The Neumann gap of a pentomino

A · ·
B · ·
C D E

With ∂ψ/∂n = 0 on the boundary of these 5 unit squares, the continuum −∇² has λ₁ = 0. Bound λ₂. Does the Payne–Weinberger bound for convex regions survive?

Bounds are rounded outwards (lower ones down, upper ones up). Widths and ratios come from the printed bounds.

Let m be the mean of ψ on a square. Over adjacent pairs, Σ(m − m′)² ≤ ∫|∇ψ|², and the variance within the squares is at most ∫|∇ψ|²/π². Adding the variances between and within them gives 1/λ₂ ≤ 1/a + 1/π², where a is the gap of the squares' graph Laplacian.

The graph is a tree. Join every pair of squares by its path. By Cauchy–Schwarz, 5/a is at most the largest total length of the paths through one link.

link | smaller side | sizes | each side's summed distances to it | total length
BC | AB | 2, 3 | 1, 3 | 2×3 + 3×1 + 2×3 = 15
CD | DE | 2, 3 | 1, 3 | 2×3 + 3×1 + 2×3 = 15
AB | A | 1, 4 | 0, 6 | 4 + 6 = 10
DE | E | 1, 4 | 0, 6 | 4 + 6 = 10

So a ≥ 1/3 and λ₂ ≥ 0.322. The Laplacian has the diagonal (1, 2, 2, 2, 1). With 0.381 taken off it, the pivots are 0.619, 0.0035, −285, 1.62, 0.0027. Only C's is negative, so a > 0.381 and λ₂ ≥ 0.366. From above, try a bilinear ψ with these corner values:

 23  23   ·   ·
 17  18   ·   ·
  6   0 −18 −23
  0  −6 −17 −23

Summed from A to E, ∫|∇ψ|² = (184 + 1348 + 432 + 1348 + 184)/6 = 1748/3, ∫ψ² = (14854 + 4444 + 216 + 4444 + 14854)/36 = 9703/9 and ∫ψ = 0. Without its mean, ψ gives λ₂ ≤ 0.541. On triangles of diameter h, Crouzeix–Raviart elements with Liu's correction, and conforming linear ones, give these lower and upper bounds:

h | edges | lower | upper | width/upper | time
1 | 36 | 0.428 | 0.538 | 20% | 10 ms
1/2 | 132 | 0.455 | 0.496 | 8.3% | 20 ms
1/4 | 504 | 0.466 | 0.482 | 3.3% | 30 ms
1/8 | 1968 | 0.4704 | 0.4762 | 1.2% | 0.1 s (also bounding λ₃ to λ₆)

The farthest corners are 3 apart across and 3 in height. For a convex region, Payne and Weinberger would give λ₂ ≥ π²/18 = 0.548. Here that is false: it is 1.15 times the upper bound 0.4762, and the bilinear trial state already refutes it.